Coupled CH₃ tops in isopropyl azide

In isopropyl azide (SMILES CC(C)N=[N+]=[N-]), with the dihedral H–C–N–N near 50°, top 1 is a CH₃ on C and top 2 a CH₃ on C. Let φᵢ be top i's angle from the potential's minimum, right-handed about the bond that points out to it. With pᵢ = −i∂/∂φᵢ, yᵢ = 1 − cos 3φᵢ and sᵢ = sin 3φᵢ, the model on the torus is, in cm⁻¹,

H = 5.45p₁² + 5.34p₂² − 0.03p₁p₂ + 610y₁ + 666y₂ + 75y₁y₂ − 85s₁s₂.

The potential was fitted to MP2/def2-TZVP energies of relaxed structures (rms error 9 cm⁻¹), and the kinetic terms come from the moments of inertia; the rounded numbers define H. Each pᵢ is conserved modulo 3. Let E(σ₁,σ₂) be the lowest level with pᵢ ≡ σᵢ, and bound E(0,0), E(1,0), E(0,1), E(1,1) and E(1,−1) well enough to order them. All claims are about this model, not about experiment.

Bounds, including derived ones and the separated tops' levels, are rounded outwards (lower ones down, upper ones up), unless marked ≈. The percentage comes from the printed numbers.

First separate the tops, using −0.03p₁p₂ ≥ −0.015(p₁² + p₂²), 75y₁y₂ ≥ 0 and −85s₁s₂ ≥ −42.5(s₁² + s₂²). Then H ≥ h₁ + h₂, with h₁ = 5.435p₁² + 610y₁ − 42.5s₁² and h₂ = 5.325p₂² + 666y₂ − 42.5s₂². Plane waves with a bounded tail give their two lowest levels from below: h₁ has 111.537 and 330.564 for σ = 0, and 111.537 and 330.564 for σ = ±1; h₂ has 116.136 and 344.256 for σ = 0, and 116.136 and 344.256 for σ = ±1. The sum of the two tops' lowest levels bounds a sector's lowest level. The smaller sum with one top excited, β, bounds its next level.

In every sector the separable bound is 227.673, and β = 446.7.

Against the upper bound E(0,0) ≤ 242.898287 found below, this is 15.2 too low (6.3% of E(0,0), in 500 ms), whereas the product state closest to the last Ritz vector below gives E(0,0) ≤ 243.31, 0.41 higher. Switching on one coupling at a time (uncertified), −0.03p₁p₂ moves the level by −0.00023 and leaves a slack of 0.33; 75y₁y₂ moves the level by 0.71 and leaves a slack of 0.71; −85s₁s₂ moves the level by −0.43 and leaves a slack of 14.

In waves with pᵢ = σᵢ + 3kᵢ, the diagonal is the kinetic energy plus 1351, and the elements for a step in (p₁, p₂) are −342.5 for ±(3, 0), −370.5 for ±(0, 3), 40 for ±(3, 3) and −2.5 for ±(3, −3). Keep |kᵢ| ≤ M. The Ritz vector's mean and variance, evaluated exactly, go into Temple's inequality with β. In the table it first beats the separable bound at M = 3, where it is 245.77 − 3234.3/(446.7 − 245.77) ≈ 229.7 for E(0,0). Differences between sectors are taken before the levels' bounds are rounded.

M | E(0,0) | E(1,0) − E(0,0) | E(0,1) − E(0,0) | E(1,1) − E(1,−1) | time
1 | [−4848, 427] | [−6794, 5280] | [−6796, 5280] | [−9522, 9562] | 9 ms
2 | [145, 273] | [−131, 130] | [−131, 130] | [−139, 139] | 20 ms
3 | [229, 246] | [−18, 17] | [−18, 17] | [−20, 20] | 30 ms
4 | [241.8, 243.1] | [−1.4, 1.3] | [−1.5, 1.3] | [−1.8, 1.8] | 50 ms
5 | [242.856, 242.903] | [−0.06, 0.05] | [−0.07, 0.05] | [−0.09, 0.09] | 80 ms
6 | [242.8973, 242.8984] | [−0.0014, 0.0011] | [−0.0017, 0.0011] | [−0.0021, 0.0021] | 100 ms
7 | [242.898274, 242.898288] | [−1.4×10⁻⁵, 1.9×10⁻⁵] | [−2.4×10⁻⁵, 1.6×10⁻⁵] | [−3.2×10⁻⁵, 3.2×10⁻⁵] | 200 ms
8 | [242.898286, 242.898287] | [4.81×10⁻⁶, 5.09×10⁻⁶] | [1.50×10⁻⁶, 1.87×10⁻⁶] | [−3.0×10⁻⁷, 3.0×10⁻⁷] | 300 ms
9 | [242.898286, 242.898287] | [4.9745×10⁻⁶, 4.9761×10⁻⁶] | [1.7431×10⁻⁶, 1.7454×10⁻⁶] | [−1.9×10⁻⁹, 1.9×10⁻⁹] | 300 ms
10 | [242.898286, 242.898287] | [4.9754×10⁻⁶, 4.9755×10⁻⁶] | [1.7446×10⁻⁶, 1.7447×10⁻⁶] | [−9×10⁻¹², 9×10⁻¹²] | 400 ms
11 | [242.898286, 242.898287] | [4.9754×10⁻⁶, 4.9755×10⁻⁶] | [1.7446×10⁻⁶, 1.7447×10⁻⁶] | [−5.0×10⁻¹⁴, 0] | 500 ms
12 | [242.898286, 242.898287] | [4.9754×10⁻⁶, 4.9755×10⁻⁶] | [1.7446×10⁻⁶, 1.7447×10⁻⁶] | [−2.471×10⁻¹⁴, −2.459×10⁻¹⁴] | 600 ms
13 | [242.898286, 242.898287] | [4.9754×10⁻⁶, 4.9755×10⁻⁶] | [1.7446×10⁻⁶, 1.7447×10⁻⁶] | [−2.4649×10⁻¹⁴, −2.4648×10⁻¹⁴] | 800 ms

The sign of E(1,0) − E(0,0) is fixed at M = 8, the sign of E(0,1) − E(0,0) is fixed at M = 8 and the sign of E(1,1) − E(1,−1) is fixed at M = 12. The last row's bounds also put E(1,0) − E(0,1) in [3.2307×10⁻⁶, 3.2308×10⁻⁶] and E(1,1) − E(1,0) in [1.7446×10⁻⁶, 1.7447×10⁻⁶], so the order in isopropyl azide is E(0,0) < E(0,1) < E(1,0) < E(1,1) < E(1,−1). The splitting E(1,0) − E(0,0) is 149.15 to 149.17 kHz. For independent tops the splittings would add; here the mean of E(1,±1) departs from that by an amount in [8.72×10⁻¹⁴, 8.73×10⁻¹⁴]. Alone, and uncertified, −0.03p₁p₂ would make E(1,1) − E(1,−1) equal to −7.8×10⁻¹⁵, and −85s₁s₂ to 1.7×10⁻¹⁵.

Gaps and ratios use the printed bounds unless stated. Intermediate decimals and uncertified values are each rounded from full precision. The conclusions use the row M = 13.